29 free fermions in a polyomino of 15 squares

· · A · · ·
· B C · · ·
D E F G H I
· J K L M ·
· · N O · ·

A to O are unit squares. Spinless fermions fill the lowest 29 levels λₙ of the continuum −∇² in their union, which has hard walls. Bound each level and the total energy. Do these levels obey Pólya's conjecture?

Bounds are rounded outwards (lower ones down, upper ones up), and the levels' ratios to Pólya's bound are rounded down. Gaps and percentages come from the printed bounds.

With area 15, the Li–Yau bound on the sum is 2π×29²/15 ≥ 352.2. Cutting the region into rectangles, and freeing each side that isn't entirely wall, lowers every level. A rectangle's levels are π² times the sum of (half-waves/length)² along x and y:

piece | size | hard on | levels/π²
AC | 1×2 | right, top | (1/2)² + (1/4)² = 5/16; (1/2)² + (3/4)² = 13/16; (1/2)² + (5/4)² = 29/16; (3/2)² + (1/4)² = 37/16; too high: (3/2)² + (3/4)² = 45/16
B | 1×1 | left, top | (1/2)² + (1/2)² = 1/2; too high: (1/2)² + (3/2)² = 5/2
D | 1×1 | left, bottom, top | (1/2)² + 1 = 5/4; too high: (3/2)² + 1 = 13/4
EFGJKL | 3×2 | no side | 0 + 0 = 0; (1/3)² + 0 = 1/9; 0 + (1/2)² = 1/4; (1/3)² + (1/2)² = 13/36; (2/3)² + 0 = 4/9; (2/3)² + (1/2)² = 25/36; 0 + 1 = 1; 1 + 0 = 1; (1/3)² + 1 = 10/9; 1 + (1/2)² = 5/4; (2/3)² + 1 = 13/9; (4/3)² + 0 = 16/9; 1 + 1 = 2; (4/3)² + (1/2)² = 73/36; 0 + (3/2)² = 9/4; (1/3)² + (3/2)² = 85/36; too high: (2/3)² + (3/2)² = 97/36
HI | 2×1 | right, top | (1/4)² + (1/2)² = 5/16; (3/4)² + (1/2)² = 13/16; (5/4)² + (1/2)² = 29/16; (1/4)² + (3/2)² = 37/16; too high: (3/4)² + (3/2)² = 45/16
M | 1×1 | right, bottom | (1/2)² + (1/2)² = 1/2; too high: (1/2)² + (3/2)² = 5/2
NO | 2×1 | left, right, bottom | (1/2)² + (1/2)² = 1/2; 1 + (1/2)² = 5/4; too high: (1/2)² + (3/2)² = 5/2

Hard partitions raise every level:

piece | size | levels/π²
A, D, I | 1×1 | 1 + 1 = 2; too high: 1 + 2² = 5
BCEFJK | 2×3 | (1/2)² + (1/3)² = 13/36; (1/2)² + (2/3)² = 25/36; 1 + (1/3)² = 10/9; (1/2)² + 1 = 5/4; 1 + (2/3)² = 13/9; 1 + 1 = 2; (1/2)² + (4/3)² = 73/36; (3/2)² + (1/3)² = 85/36; (3/2)² + (2/3)² = 97/36; 1 + (4/3)² = 25/9; (1/2)² + (5/3)² = 109/36; (3/2)² + 1 = 13/4; 1 + (5/3)² = 34/9; (3/2)² + (4/3)² = 145/36; 2² + (1/3)² = 37/9; too high: (1/2)² + 2² = 17/4
GHLM | 2×2 | (1/2)² + (1/2)² = 1/2; (1/2)² + 1 = 5/4; 1 + (1/2)² = 5/4; 1 + 1 = 2; (1/2)² + (3/2)² = 5/2; (3/2)² + (1/2)² = 5/2; 1 + (3/2)² = 13/4; (3/2)² + 1 = 13/4; too high: (1/2)² + 2² = 17/4
NO | 2×1 | (1/2)² + 1 = 5/4; 1 + 1 = 2; (3/2)² + 1 = 13/4; too high: (1/2)² + 2² = 17/4

Crouzeix–Raviart levels μₙ on triangles of diameter at most h give 1/λₙ ≤ 1/μₙ + (0.1893h)² (Liu). This proves λ₃₃ ≥ 35.7, which lets the Lehmann–Goerisch method turn 32 piecewise polynomial Ritz functions into lower bounds. Level by level, there are four lower bounds and two upper ones:

n | ≥ cut | ≥ enclosing 6×5 box | ≥ Liu | ≥ Lehmann | ≤ Ritz | ≤ partitioned
1 | 0 | 0.66 | 1.96 | 1.97559 | 1.97560 | 3.57
2 | 1.09 | 1.49 | 3.56 | 3.58900 | 3.58902 | 4.94
3 | 2.46 | 1.85 | 5.07 | 5.10104 | 5.10106 | 6.86
4 | 3.08 | 2.67 | 6.56 | 6.59741 | 6.59743 | 10.97
5 | 3.08 | 2.86 | 7.07 | 7.13010 | 7.13013 | 12.34
6 | 3.56 | 3.82 | 9.05 | 9.13842 | 9.13845 | 12.34
7 | 4.38 | 4.04 | 10.35 | 10.43235 | 10.43237 | 12.34
8 | 4.93 | 4.64 | 10.93 | 11.01600 | 11.01604 | 12.34
9 | 4.93 | 4.78 | 11.73 | 11.81055 | 11.81058 | 14.26
10 | 4.93 | 5.96 | 12.62 | 12.72213 | 12.72216 | 19.74
11 | 6.85 | 6.02 | 13.48 | 13.56946 | 13.56948 | 19.74
12 | 8.01 | 6.59 | 15.09 | 15.21858 | 15.21862 | 19.74
13 | 8.01 | 7.24 | 15.42 | 15.52653 | 15.52656 | 19.74
14 | 9.86 | 7.41 | 15.92 | 16.02789 | 16.02791 | 19.74
15 | 9.86 | 7.93 | 17.73 | 17.88780 | 17.88784 | 19.74
16 | 10.96 | 8.43 | 18.32 | 18.51012 | 18.51017 | 20.02
17 | 12.33 | 8.78 | 19.60 | 19.73920 | 19.73921 | 23.31
18 | 12.33 | 10.14 | 20.55 | 20.76424 | 20.76429 | 24.68
19 | 12.33 | 10.26 | 21.40 | 21.62625 | 21.62633 | 24.68
20 | 14.25 | 10.40 | 22.55 | 22.80516 | 22.80525 | 26.60
21 | 17.54 | 10.70 | 24.13 | 24.41640 | 24.41656 | 27.42
22 | 17.88 | 10.96 | 24.68 | 24.99814 | 24.99833 | 29.89
23 | 17.88 | 11.44 | 25.33 | 25.65591 | 25.65611 | 32.08
24 | 19.73 | 12.33 | 27.16 | 27.46764 | 27.46794 | 32.08
25 | 20.01 | 13.17 | 27.28 | 27.58889 | 27.58928 | 32.08
26 | 22.20 | 13.42 | 28.17 | 28.56147 | 28.56182 | 32.08
27 | 22.82 | 13.82 | 28.86 | 29.28027 | 29.28075 | 37.29
28 | 22.82 | 14.25 | 29.69 | 30.11173 | 30.11246 | 39.76
29 | 23.30 | 14.48 | 32.36 | 32.83718 | 32.84010 | 40.58

Below, bracketing sums the cut and partitioned columns, and the finer Liu row and the last row sum theirs. The other rows are separate runs. Rows with a polynomial degree use Lehmann–Goerisch and Ritz, on meshes that are plain or graded towards the re-entrant corners. Liu's totals are compared with the last upper bound.

method | size | total ≥ | total ≤ | gap/upper | time
bracketing | 7 and 6 pieces | 321 | 631 | 49% | –
Liu, h = 0.35 | 676 edges | 444.4 | – | 13% | 0.1 s
Liu, h = 0.088 | 11344 edges | 506.6 | – | 1.1% | 2.8 s
degree 2 | 197 functions | no bound, as Ritz value 32 is 37.59 | 538.4 | – | 20 ms
degree 3 | 475 functions | 501 | 514 | 2.5% | 70 ms
degree 3, graded | 1189 functions | 508.2 | 512.9 | 0.92% | 0.2 s
degree 5, graded | 5451 functions | 512.1054 | 512.1119 | 0.0013% | 0.9 s

Pólya's λₙ ≥ 4πn/15 holds for all 29: in order, the levels are at least 2.35, 2.14, 2.02, 1.96, 1.70, 1.81, 1.77, 1.64, 1.56, 1.51, 1.47, 1.51, 1.42, 1.36, 1.42, 1.38, 1.38, 1.37, 1.35, 1.36, 1.38, 1.35, 1.33, 1.36, 1.31, 1.31, 1.29, 1.28, 1.35 times as high. Summed, it would give 364.4, or 71% of the last upper bound.